Four estimates tested against bounds for the quantum Blume–Capel model on a triangle

The bonds ⟨ij⟩ are 1–2, 1–3, 2–3. For spins 1, H = Σ J SᵢᶻSⱼᶻ + Σ D (Sᵢᶻ)² − Σ h Sᵢˣ. On which side of the lowest eigenvalue E₀ do the usual estimates from three moments of a state φ fall?
  (a) J = −1; D = 1; h = 1; φ is built from a configuration of lowest energy
  (b) J = −1; D = 3; h = 4; φ is built from a configuration of lowest energy

Bounds are rounded outwards (lower ones down, upper ones up), while estimates and Ritz values are rounded to the nearest. Percentages come from the rounded numbers as printed.

(a) To avoid roots, write each coefficient as ψ times √2 for every site with Sᶻ = 0. No off-diagonal element is positive, so by Perron–Frobenius some ground state is nonnegative and has every symmetry. Up to the site permutations (1 2 3) and (1 2), and flipping all spins, the amplitudes (with their weights) are ψ₁ on ↑↑↑ (2), ψ₂ on ↑↑0 (12), ψ₃ on ↑↑↓ (6), ψ₄ on ↑00 (24), ψ₅ on ↑0↓ (12), ψ₆ on 000 (8). The weight w counts the configurations that share an amplitude, times 2 for each site with Sᶻ = 0. H is symmetric for the squared norm Σ wψ², and ⟨H⟩ = Σ wψ(Hψ)/Σ wψ². On the amplitudes, H acts as
  (Hψ)₁ = −3ψ₂
  (Hψ)₂ = −(1/2)ψ₁ + ψ₂ − (1/2)ψ₃ − 2ψ₄
  (Hψ)₃ = −ψ₂ + 4ψ₃ − 2ψ₅
  (Hψ)₄ = −ψ₂ + ψ₄ − ψ₅ − ψ₆
  (Hψ)₅ = −ψ₃ − 2ψ₄ + 3ψ₅
  (Hψ)₆ = −3ψ₄

φ = (1, 0, 0, 0, 0, 0) has Hφ = (0, −1/2, 0, 0, 0, 0) and H²φ = (3/2, −1/2, 1/2, 1/2, 0, 0). Its means of H, H² and H³ are 0/2, 3/2, 3/2, so its energy is η = 0, with variance σ² = 3/2 and third central moment κ = 3/2. In the span of φ and Hφ, the Ritz values are η + y ± √(y² + σ²) with y = κ/(2σ²), here 1/2 ± √(1/4 + 3/2) ≈ −0.823, 1.823, and φ's squared overlap with the lower state is p = [1 + y/√(y² + σ²)]/2 ≈ 0.689.

For any positive ψ, the lowest level is a weighted average of the entry-by-entry ratios Hψ/ψ, as the overlap of ψ with that nonnegative ground state shows. So the least ratio is a lower bound (Barta), while ⟨H⟩ is an upper bound. ψ = (50, 33, 11, 34, 16, 52) gives Hψ = (−99, −131/2, −21, −67, −31, −102), with ratios of about −1.98, −1.98, −1.91, −1.97, −1.94, −1.96. The least gives E₀ ≥ −131/66 ≥ −1.9849, and ⟨H⟩ = (−9900 − 25938 − 1386 − 54672 − 5952 − 42432)/(5000 + 13068 + 726 + 27744 + 3072 + 21632) ≤ −1.9690.

Hence −1.9849 ≤ E₀ ≤ −1.9690, a gap of 0.81% of the trial energy's depth below the best unsymmetrized configuration (at 0). Numerically (uncertified) E₀ ≈ −1.9691, so the lower bound has over 99% of the slack.

Set against that enclosure, the estimates from φ (with the Ritz values and p unrounded) are
  Weinstein, η − σ: −1.225, above E₀
  Temple, η − σ²/(β − η) with the upper Ritz value for β: −0.823, above E₀
  Davidson, which multiplies the lower Ritz value's gain on η by 2 − p: −1.079, above E₀
  connected moments, η − σ⁴/κ: −1.500, above E₀
Temple's formula has returned the lower Ritz value, an upper bound: it needs a β that is at most the second level. Weinstein's interval η ± σ always holds some level, but here not the lowest.

(b) Now
  (Hψ)₁ = 6ψ₁ − 12ψ₂
  (Hψ)₂ = −2ψ₁ + 5ψ₂ − 2ψ₃ − 8ψ₄
  (Hψ)₃ = −4ψ₂ + 10ψ₃ − 8ψ₅
  (Hψ)₄ = −4ψ₂ + 3ψ₄ − 4ψ₅ − 4ψ₆
  (Hψ)₅ = −4ψ₃ − 8ψ₄ + 7ψ₅
  (Hψ)₆ = −12ψ₄

φ = (0, 0, 0, 0, 0, 1) has Hφ = (0, 0, 0, −4, 0, 0) and H²φ = (0, 32, 0, −12, 32, 48). Its means of H, H² and H³ are 0/8, 384/8, 1152/8, so η = 0, with σ² = 48 and κ = 144. The Ritz values are 3/2 ± √(9/4 + 48) ≈ −5.589, 8.589, and p ≈ 0.606.

ψ = (26, 30, 18, 39, 25, 56) gives Hψ = (−204, −250, −140, −327, −209, −468), with ratios of about −7.85, −8.33, −7.78, −8.38, −8.36, −8.36. The least gives E₀ ≥ −109/13 ≥ −8.3847, and ⟨H⟩ = (−10608 − 90000 − 15120 − 306072 − 62700 − 209664)/(1352 + 10800 + 1944 + 36504 + 7500 + 25088) ≤ −8.3445.

Hence −8.3847 ≤ E₀ ≤ −8.3445, a gap of 0.48% of the trial energy's depth below the best unsymmetrized configuration (at 0). Numerically E₀ ≈ −8.3454, so the lower bound has 98% of the slack.

Set against that enclosure, the estimates from φ (with the Ritz values and p unrounded) are
  Weinstein: −6.928, above E₀
  Temple: −5.589, above E₀
  Davidson: −7.792, above E₀
  connected moments: −16.000, below E₀